A lower bound on the ²S energy of Cl¹²⁺ from three moments of the distance between electrons

In Cl¹²⁺, N = 5 electrons move around a fixed nucleus of charge Z = 17. In atomic units their nonrelativistic Hamiltonian is H = Σ h_i + Σ 1/r_ij, with h = −½∇² − Z/r and the second sum over the 10 pairs. We bound E, the lowest energy with total spin S = 1/2, orbital angular momentum L = 0 and even parity, in the continuum and not just in a basis set. H conserves those and the z components of S and L, so we fix them all. States and levels of H always mean those of this sector. Working is shown rounded, but the final bounds have been verified in interval arithmetic from the exact integrals. Bounds on E are rounded outwards, and the windows between them come from the printed numbers. Some other working uses unrounded values, so its last digits may not match, and a number printed as zero may only be small.

Shells and pairs
The levels of h are −Z²/2n², which is −144.5 for the K shell (1s) and −36.125 for the L shell (2s and 2p). Call everything orthogonal to them external, or X. There h ≥ −Z²/18 = −16.06. The lowest occupation of the shells is K²L³, with a one-electron energy of −(11/8)Z² = −397.375. Its only ²S term comes from the configuration 1s² 2s 2p².

The mean of any function of r₁₂ in a pair state is a combination of the direct and exchange radial integrals F^k and G^k of its k-th Legendre component. For Z = 1 these are:
integral | r₁₂ | 1/r₁₂ | 1/r₁₂²
F⁰(1s,1s) | 35/16 | 5/8 | 2/3
F⁰(1s,2s) | 1007/162 | 17/81 | 0.09007
G⁰(1s,2s) | −896/19683 | 16/729 | 512/10935
F⁰(1s,2p) | 2549/486 | 59/243 | 0.08833
G¹(1s,2p) | −896/2187 | 112/2187 | 256/3645
F⁰(2s,2s) | 2167/256 | 77/512 | 4/105
F⁰(2s,2p) | 2001/256 | 83/512 | 17/420
G¹(2s,2p) | −837/256 | 45/512 | 3/56
F⁰(2p,2p) | 1815/256 | 93/512 | 11/210
F²(2p,2p) | −165/256 | 45/512 | 2/21

They scale as 1/Z, Z and Z². Here are the pair states at Z = 17, with the mean number of pairs that the ²S term has in each.
pair | number | integrals | ⟨r₁₂⟩ | ⟨1/r₁₂⟩ | ⟨1/r₁₂²⟩
1s² ¹S | 1 | F⁰ | 0.1287 | 10.62 | 192.7
1s2s ¹S | 1/2 | F⁰ + G⁰ | 0.3630 | 3.941 | 39.56
1s2s ³S | 3/2 | F⁰ − G⁰ | 0.3683 | 3.195 | 12.50
1s2p ¹P° | 1 | F⁰ + (1/3)G¹ | 0.3005 | 4.418 | 32.29
1s2p ³P° | 3 | F⁰ − (1/3)G¹ | 0.3166 | 3.837 | 18.76
2s² ¹S | 0 | F⁰ | 0.4979 | 2.557 | 11.01
2s2p ¹P° | 1/2 | F⁰ + (1/3)G¹ | 0.3957 | 3.254 | 16.86
2s2p ³P° | 3/2 | F⁰ − (1/3)G¹ | 0.5239 | 2.258 | 6.537
2p² ¹S | 1 | F⁰ + (2/5)F² | 0.4019 | 3.686 | 26.15
2p² ³P | 0 | F⁰ − (1/5)F² | 0.4246 | 2.789 | 9.633
2p² ¹D | 0 | F⁰ + (1/25)F² | 0.4155 | 3.148 | 16.24
The pairs 2s² ¹S and 2p² ¹S have the same symmetry. The element between them, −G¹(2s,2p)/√3, is 0.1110 for r₁₂ and −0.8626 for 1/r₁₂.

The upper bound
Summed over the pairs, the repulsion is 10.62 + (1/2)·3.941 + (3/2)·3.195 + 4.418 + 3·3.837 + (1/2)·3.254 + (3/2)·2.258 + 3.686 = 42.02, so the hydrogenic state has the energy −355.36. With Z − q in place of Z in its orbitals, it has −(11/8)(Z² − q²) + 2.472(Z − q). That is least at q = 0.899, and gives E ≤ −356.46. Hydrogenic orbitals with the separate charges 16.7 for 1s, 15.6 for 2s and 14.6 for 2p, made orthogonal in order of n, give E ≤ −357.32.

A first lower bound
Bazley's inequality says that 1/r₁₂ ≥ Π(Π r₁₂ Π)⁻¹Π for any projector Π on pair states. For each pair we may choose Π according to where the other electrons are, since that commutes with everything that acts on the pair. Take Π to project on the KK, KL or LL pair states, whichever makes the number of K electrons 2. The resulting Hamiltonian conserves the occupation of the shells. With two K electrons, each pair within the K and L shells keeps a repulsion of 1/⟨r₁₂⟩. The exception is 2s² ¹S with 2p² ¹S, whose 2 × 2 matrix has to be inverted. That gives them 2.140 and 2.652, with −0.5913 between them. All other pairs keep nothing.

In K²L³ the repulsion kept is 7.771 + (1/2)·2.755 + (3/2)·2.715 + 3.328 + 3·3.159 + (1/2)·2.527 + (3/2)·1.909 + 2.652 = 32.80, which gives an energy of −364.57. In K²L²X, the K and L electrons must have spin 0 or 1. Of such terms, 1s² 2s² with 1s² 2p² ¹S keeps the least repulsion, 7.771 + 2.755 + 3·2.715 + 2.140 = 20.81 in 1s² 2s², likewise 23.23 in 1s² 2p², and −0.59 between them. The lower eigenvalue of that matrix is 20.67. In the same way, each other occupation that occurs in the sector has a floor under its energy.
occupation | one-electron energy ≥ | lowest term | repulsion kept | floor
K²L²X | −377.31 | 1s² 2s² with 1s² 2p² ¹S | 20.67 | −356.63
K²LX² | −357.24 | 1s² 2s ²S | 13.22 | −344.01
KL⁴ | −289.00 | – | 0 | −289.00
KL³X | −268.93 | – | 0 | −268.93
KL²X² | −248.86 | – | 0 | −248.86
L⁵ | −180.62 | – | 0 | −180.62
L⁴X | −160.56 | – | 0 | −160.56
L³X² | −140.49 | – | 0 | −140.49
Of the remaining occupations that symmetry doesn't rule out, K²X³ has the lowest floor, −329.40.
Every floor is higher, so E ≥ −364.58.

Spending the spare energy
The other occupations have energy to spare, and we can trade it for more repulsion in the lowest one. Write V = 1/r₁₂, W = Π(Π r₁₂ Π)⁻¹Π and Q = 1 − Π. Bazley's inequality loses Δ = ΠVΠ − W. For any operator Y, expanding (1 − r₁₂Y)†V(1 − r₁₂Y) ≥ 0 gives V ≥ Y + Y† − Y†r₁₂Y. With Y = (1 − τ)W + τVΠ, that is V ≥ ΠVΠ − (1 − τ)²Δ + τ(QVΠ + ΠVQ). The last term takes the pair out of Π, and we remove it by completing a square with any κ > 0:
V ≥ ΠVΠ − (1 − τ)²Δ − τ²σ²/κ − κQ, where σ² = ΠV²Π − (ΠVΠ)².
The best τ is Δκ/(Δκ + σ²), which recovers τΔ. In return, a pair that is outside Π now attracts with strength κ. We use this only where the other electrons' shells are those of K²L³ less a pair in Π, with its own κ and τ for KK, KL and LL pairs, and keep Bazley's inequality elsewhere.

For example, 1s2p ³P° has Δ = 3.837 − 1/0.3166 = 0.678 and σ² = 18.76 − 3.837² = 4.04. For small κ a class of pairs recovers about κΔ²/σ². Summed over the pairs:
pairs | Δ | σ² | Δ²/σ²
KK | 2.85 | 79.8 | 0.10
KL | 4.44 | 40.3 | 0.49
LL | 1.92 | 17.1 | 0.22

Each other occupation pays for every pair whose removal leaves the same shells as removing a pair from K²L³. Its spare energy, the height of its floor above −364.57, has to cover both that payment and the gain in the bound.
occupation | spare energy | payment
K²L²X | 7.94 | 2κ_KL + 2κ_LL
K²LX² | 20.56 | κ_LL
KL⁴ | 75.57 | 4κ_KK + 6κ_KL
KL³X | 95.64 | κ_KK + 3κ_KL
KL²X² | 115.7 | κ_KL
L⁵ | 183.9 | 10κ_KK
L⁴X | 204.0 | 4κ_KK
L³X² | 224.1 | κ_KK

The occupation with the least to spare for each payment is K²L²X. A unit of its spare energy buys at first 0.49/2 = 0.24 from KL pairs or 0.22/2 = 0.11 from LL pairs. It pays nothing for KK pairs, so only the other occupations limit κ_KK. We optimize the prices in several forms, to two digits, and note which occupation has the least left over.
form | κ_KK | κ_KL | κ_LL | least left over | gain
all equal | 1.7 | 1.7 | 1.7 | K²L²X | 1.14
only KK pairs | 18 | 0 | 0 | KL⁴ | 1.12
only KK and KL pairs | 14 | 2.9 | 0 | K²L²X | 2.03
only KK and LL pairs | 18 | 0 | 3.1 | K²L²X | 1.61
all free | 14 | 2.9 | 0.054 | K²L²X | 2.03

The proof
KK pairs: σ²/κ is 79.8/14 = 5.70, so take τ = 0.33 ≈ 2.85/(2.85 + 5.70). The loss is 0.67²·2.85 + 0.33²·5.70 = 1.90.
KL pairs: σ²/κ is 40.3/2.9 = 13.9, so take τ = 0.24 ≈ 4.44/(4.44 + 13.9). The loss is 0.76²·4.44 + 0.24²·13.9 = 3.36.
LL pairs: σ²/κ is 17.1/0.054 = 317, so take τ = 0.01 ≈ 1.92/(1.92 + 317). The loss is 0.99²·1.92 + 0.01²·317 = 1.91.
So K²L³ keeps a repulsion of 42.02 − 7.18 = 34.84, for an energy of −362.54. After paying, the lowest other floors are −356.63 − 2·2.9 − 2·0.054 = −362.54 for K²L²X, −289.00 − 4·14 − 6·2.9 = −362.40 for KL⁴ and −344.01 − 0.054 = −344.07 for K²LX².

Result
−362.54 ≤ E ≤ −357.32. The window of 5.22 is 12% of the hydrogenic state's repulsion, where Bazley's inequality alone left 7.26.